A spin glass with local fields on the triangular lattice, repeating every 12 sites

The infinite triangular lattice consists of the integer points (x, y), with metric R² = x² + xy + y². Spins σ = ±1 have H = −Σ J σσ′ − Σ η σ, with bonds on the pairs at R² = 1. The couplings have periods (4,0) and (0,3). Counting x from 0 along each row, the rows y = 0 to 2 of a cell are abcd, efgh, ijkl. Two letters name a bond, which may cross into the next cell. Unless listed, J = 1 and η = 0.

Sample 1: J = −1 on ab, ad, cl, di, ei, ij, il, jk; η = −1 on k; η = 1 on d, l; η = −2 on f, g; η = 2 on a, b.
Sample 2: J = −1 on ah, bj, hl; η = −1 on k; η = 2 on g, l.
Sample 3: J = −1 on ae, ai, bk, cf, ef, eh, el, gj, hk; η = 1 on f, j; η = −2 on a, b, e, h; η = 2 on d.
Sample 4: J = −1 on aj, be, bj, cg, dl, ef; η = 1 on i; η = 2 on d, g.

Bound each sample's ground-state energy per cell, E₀, over all configurations of the infinite lattice.

Per cell, E = −S + 2W, where S is the sum of the strengths |J| and |η|, and W is that sum over the broken (positive) terms. A loop with a negative product of J, or a path [a…b] with a negative product of J and its two end fields, must break one of these terms. If such loops and paths are weighted so that those through each term add to at most its strength, their total weight is at most W. Those tried here repeat no letter, paths have at most 6 terms, and loops must close in the infinite lattice.

Sample 1 has S = 47. Its shortest candidates have 3 terms ([ab], [ad], [bf], [bk], [dg], [kl], abe, abj, adh, aij, bjk, cdl, ckl, efi, fij, gjk), and the best weights give W ≥ 9. Breaking ab, ad, bf, cl, dg, ef, ij, jk, k in every cell (a single letter is a field) would pay for these, but gives ahdi no break. Allowing up to 4 terms (66 candidates) gives 10.
The certificate puts weight 1 on aij, abe, adh, ckl, efi, gjk, [bf], [bk], [dg], [ghl]. So E₀ ≥ −47 + 2·10 = −27.
Setting σ = +1 only on a, i breaks ae, ah, aj, cl, fi, jk, b, d, l, so W = 10 and E₀ = −27. The shortest loops and paths proved 90% of W. A ground state can break terms with spare strength only at zero density, and here these are bc, bj, cd, cf, cg, di, dl, eh, el, fg, fj, hk, il, a, f.

Sample 2 has S = 41. Its shortest candidates have 3 terms ([gk], [kl], abj, adh, aeh, bjk, ehl, hkl), and the best weights give W ≥ 4.
The certificate puts weight 1 on abj, adh, hkl, [gk]. So E₀ ≥ −41 + 2·4 = −33.
Setting σ = +1 on the whole cell breaks ah, bj, hl, k, so W = 4 and E₀ = −33.

Sample 3 has S = 48. Its shortest candidates have 3 terms ([ad], [ae], [aj], [bf], [bj], [dh], [eh], abe, adi, aij, bcf, bck, bef, bjk, cfg, efi, eil, fgj, ghk, gjk, hkl), and the best weights give W ≥ 12. Breaking ad, ae, aj, bf, bj, ck, dh, eh, ei, fg, gk, hk in every cell would pay for these, but gives bclk no break. Allowing up to 4 terms (69 candidates) gives 13.
The certificate puts weight 1 on abe, bck, cfg, eil, gjk, hkl, [aj], [ad], [eh], ahdi, [bfe], [bjf], [dgh]. So E₀ ≥ −48 + 2·13 = −22.
Setting σ = −1 on the whole cell breaks ae, ai, bk, cf, ef, eh, el, gj, hk, d, f, j, so W = 13 and E₀ = −22. The shortest loops and paths proved 92% of W. Strength is spare on cd, cl, dl, fi, ij.

Sample 4 has S = 41. Its shortest candidates have 3 terms (abe, aij, bjk, cdg, cdl, cfg, dil, efi), and the best weights give W ≥ 6.
The certificate puts weight 1 on aij, abe, bjk, cdg, dil, efi. So E₀ ≥ −41 + 2·6 = −29.
Setting σ = +1 on the whole cell breaks aj, be, bj, cg, dl, ef, so W = 6 and E₀ = −29. Strength is spare on ad, ah, bc, bf, cf, ck, cl, dh, eh, el, fg, fj, gh, gj, gk, hk, hl, kl, d, g, i.

All this took 0.3 s, with the cell's loops and paths already listed.